Random isotopes in a harmonic honeycomb bilayer: the zero-point energy

Atoms of mass 1 on the infinite honeycomb bilayer (one layer directly above the other) have one displacement x each. A site has 3 in-plane bonds and 1 interlayer bond. A bond costs ½K(x_i − x_j)², with K = 1 (in-plane) and 2 (interlayer). Independently, with probability 1/2, each atom has its mass multiplied by 1/2.
Bound the quantum ground-state energy per atom, e, with ħ = 1.

Bounds and ranges, including those in percent, are rounded outwards (lower ends down, upper ends up). Gaps and other percentages come from the printed bounds.

Let ξ = 1 or 2 be the factor on an atom's inverse mass, so that ξ_k = ⟨ξᵏ⟩ = 3/2, 5/2, 9/2, 17/2, 33/2. With D the force-constant matrix in mass-weighted coordinates, e = ½ tr √D per atom. This is 1.065098 to 1.065135 if every ξ = 1, and 1.506276 to 1.506328 if every ξ = 2. It is jointly concave in the ξ's and, as a trace norm, jointly convex in their square roots. By Jensen's inequality, the uniform crystal with ξ = 3/2 gives e ≤ 1.30452, and that with ξ = 1.457 ≤ ⟨√ξ⟩² gives e ≥ 1.28564. The latter is also the energy of two pure domains, up to rounding, and in that form e ≥ 1/2 × 1.065098 + 1/2 × 1.506276 ≥ 1.28568.

At most μ₀ = 1 mode per atom can have ω > 0. The moments μ_k = tr Dᵏ per atom are sums over closed walks on the atoms. Staying has the weight 5/m, and stepping along a bond −K/m. Using one atom j times brings a factor ξ_j:
μ₁ = 5ξ₁ = 15/2
μ₂ = 25ξ₂ + 7ξ₁² = 313/4
μ₃ = 125ξ₃ + 105ξ₁ξ₂ = 3825/4
μ₄ = 625ξ₄ + 700ξ₁ξ₃ + 369ξ₂² + 60ξ₁²ξ₂ + 24ξ₁⁴ = 51211/4
μ₅ = 3125ξ₅ + 4375ξ₁ξ₄ + 4850ξ₂ξ₃ + 750ξ₁²ξ₃ + 750ξ₁ξ₂² + 600ξ₁³ξ₂ = 726375/4

Now 2e sums ω over the modes, and μ_k sums ω²ᵏ. By Hölder's inequality, e ≤ ½√(μ₀μ₁) ≤ 1.3694 and e ≥ ½√(μ₁³/μ₂) ≥ 1.1609. Polynomials that are nonnegative for ω ≥ 0 and have no odd power beyond ω, summed over the modes, do better:
(ω − 2)²(ω − 4)²(ω² + 12ω + 44) = ω⁶ − 48ω⁴ + 1200ω² − 3456ω + 2816 ≥ 0, so 6912e ≤ 2816μ₀ + 1200μ₁ − 48μ₂ + μ₃, or e ≤ 1.3045.
ω(ω − 3)²(ω − 4)²(61ω³ + 854ω² + 4309ω + 8232) = 61ω⁸ − 3194ω⁶ + 64621ω⁴ − 762480ω² + 1185408ω ≥ 0, so 2370816e ≥ 762480μ₁ − 64621μ₂ + 3194μ₃ − 61μ₄, or e ≥ 1.2380.

Such polynomials with n double roots need the moments up to μ_2n, and the best roots are Gauss nodes. The moments are exact, from an expansion in the fluctuations of ξ with the listed number of terms.
n | μ_2n/μ_(2n−1) | terms | e ≥ | e ≤ | gap/upper bound | seconds from n − 1 to n
2 | 13.4 | 220 | 1.252 | 1.303 | 3.9% | 0.002
3 | 14.7 | 1268 | 1.2721 | 1.2921 | 1.5% | 0.006
4 | 15.5 | 6751 | 1.2798 | 1.2893 | 0.74% | 0.01
5 | 16.0 | 34605 | 1.2828 | 1.2883 | 0.43% | 0.06
6 | 16.3 | 173863 | 1.2842 | 1.2877 | 0.27% | 0.5
7 | 16.6 | 859559 | 1.28513 | 1.28737 | 0.17% | 3
The moments haven't caught up with the lower bound from uniform crystals, and 1.28568 ≤ e ≤ 1.28737.

The random mixture lies at most 0.14% above two pure domains. At other probabilities, with n = 6 or the domains for the lower bound:
probability | μ₁ | μ₂ | e ≥ | e ≤ | excess over domains
0.1 | 5.5 | 40.97 | 1.10921 (domains) | 1.11040 | at most 0.11%
0.25 | 6.25 | 54.6875 | 1.17539 (domains) | 1.17710 | at most 0.15%
0.75 | 8.75 | 102.6875 | 1.39598 (domains) | 1.39762 | at most 0.12%
0.9 | 9.5 | 117.77 | 1.46215 (domains) | 1.46329 | at most 0.078%